Rydberg blockade on a 14-site patch of the square lattice, at detuning Δ = 0

14 atoms sit on a square grid of spacing 1 (dots are empty):
  .  .  .  1  .
  .  2  3  4  5
  6  7  8  9  .
  . 10 11 12 13
  .  .  . 14  .
A radius of 1.2 blockades 17 pairs: 1–4, 2–3, 2–7, 3–4, 3–8, 4–5, 4–9, 6–7, 7–8, 7–10, 8–9, 8–11, 9–12, 10–11, 11–12, 12–13, 12–14. No such pair may be doubly excited. In units of half the Rabi frequency, H = −Σ σˣᵢ − Δk on the allowed configurations, where k counts excited atoms and Δ = 0. Bound the lowest energy E₀.

Bounds, including those on Hψ/ψ, ⟨k⟩ and the cliques' levels, are rounded outwards (lower ones down, upper ones up). Widths come from the printed bounds.

Keeping the blockade only inside the cliques {1,4}, {2,3}, {5}, {6,7}, {8,9}, {10,11}, {12,13}, {14} enlarges the space, which can only lower the energy. Each clique is then a superatom whose drive grows as √size, with lowest level −√2 > −1.415 and −√1 = −1, so E₀ ≥ −6×1.415 − 2×1 = −10.49.

Off-diagonal elements are ≤ 0, so E₀ ≥ min Hψ/ψ for any ψ > 0 (Barta). The N(k) configurations with k excitations leave at most F(k) atoms free to be excited. Take ψ = 0.75ᵏ. Then Hψ/ψ (last column) is lowest for an excited set that leaves the most free:
k | N | such a set | its free atoms | F | −k/0.75 − 0.75F ≥
0 | 1 | {} | {1…14} | 14 | −10.5
1 | 14 | {1} | {2,3,5…14} | 12 | −10.34
2 | 74 | {1,5} | {2,3,6…14} | 11 | −10.92
3 | 195 | {1,5,6} | {2,3,8…14} | 9 | −10.75
4 | 289 | {1,5,13,14} | {2,3,6…11} | 8 | −11.34
5 | 260 | {1,5,6,13,14} | {2,3,8,9,10,11} | 6 | −11.17
6 | 142 | {1,2,5,6,13,14} | {8,9,10,11} | 4 | −11
7 | 44 | {1,2,5,6,9,13,14} | {10,11} | 2 | −10.84
8 | 6 | {1,2,5,6,8,10,13,14} | {} | 0 | −10.67
So this ψ gives E₀ ≥ −11.34. From above, ψ = 0.8ᵏ weights the rows by N×0.64ᵏ ≈ 1, 8.96, 30.3, 51.1, 48.5, 27.9, 9.76, 1.94, 0.169. The unrounded weights give ⟨k⟩ ≥ 3.506, so E₀ ≤ −(2/0.8)⟨k⟩ ≤ −8.76.

Now let ψ be any function of k. Barta gives E₀ ≥ −11.05 if every ratio r(k) = ψ(k+1)/ψ(k) has F(k)r(k) ≤ 11.05 − k/r(k−1). Rounding each down:
  r(0) = 11.05/14 → 0.789
  r(1) = (11.05 − 1/0.789)/12 → 0.815
  r(2) = (11.05 − 2/0.815)/11 → 0.781
  r(3) = (11.05 − 3/0.781)/9 → 0.8
  r(4) = (11.05 − 4/0.8)/8 → 0.756
  r(5) = (11.05 − 5/0.756)/6 → 0.739
  r(6) = (11.05 − 6/0.739)/4 → 0.732
  r(7) = (11.05 − 7/0.732)/2 → 0.743
and finally 11.05 − 8/0.743 ≈ 0.28 ≥ 0. This is a tridiagonal eigenproblem with squared off-diagonals (k+1)F(k) = 14, 24, 33, 36, 40, 36, 28, 16. Rayleigh's upper bound replaces F(k) by its mean (k+1)N(k+1)/N(k), giving 14, 2²×74/14 ≈ 21.1, 3²×195/74 ≈ 23.7, 4²×289/195 ≈ 23.7, 5²×260/289 ≈ 22.5, 6²×142/260 ≈ 19.7, 7²×44/142 ≈ 15.2, 8²×6/44 ≈ 8.73.

Or each excited atom brings its own factor:
atoms | neighbours | factor | true occupation ≈
1, 5, 13, 14 | 1: {4} | 0.89 | 0.47
6 | 6: {7} | 0.71 | 0.42
2, 10 | 2: {3,7} | 0.71 | 0.25
3, 11 | 3: {2,4,8} | 0.71 | 0.21
9 | 9: {4,8,12} | 0.71 | 0.35
4, 12 | 4: {1,3,5,9} | 0.45 | 0.02
7 | 7: {2,6,8,10} | 0.71 | 0.06
8 | 8: {3,7,9,11} | 0.71 | 0.09
Of the 1025 configurations, none is worse than the first of these three:
  {1,5,13,14} excited, {2,3,6…11} free: −4/0.89 − 8×0.71 ≥ −10.175
  {1,5,9,13,14} excited, {2,3,6,7,10,11} free: −4/0.89 − 1/0.71 − 6×0.71 ≥ −10.163
  {1,5,6,13,14} excited, {2,3,8,9,10,11} free: −4/0.89 − 1/0.71 − 6×0.71 ≥ −10.163
So E₀ ≥ −10.175, against −11.34 with one factor.

Barta's and Rayleigh's bounds, each optimized separately, with parameters counted after symmetry and widths relative to the 9.2029 that driving provably gains:
  ψ(k), from the two tridiagonal eigenvalues (8 parameters): [−11.0448, −8.7940], 24%
  a factor per excited atom (8 parameters): [−10.1290, −9.1787], 10%
  × a function of k (15 parameters): [−9.9432, −9.1809], 8.3%
  × a factor per free atom (21 parameters, 0.1 s): [−9.3785, −9.2007], 1.9%
  × pair factors at distance 2 in the blockade graph (34 parameters, 0.1 s): [−9.3049, −9.2015], 1.1%
  eigenvector (all 1025 configurations): [−9.2030, −9.2029]

Elsewhere ψ(k) gives [−3.18, −2.98] at Δ = −4, [−21.84, −19.57] at Δ = 2 and [−160.80, −160.43] at Δ = 20. For large Δ the ends approach −8Δ − 16/Δ and −8Δ − 8.73/Δ.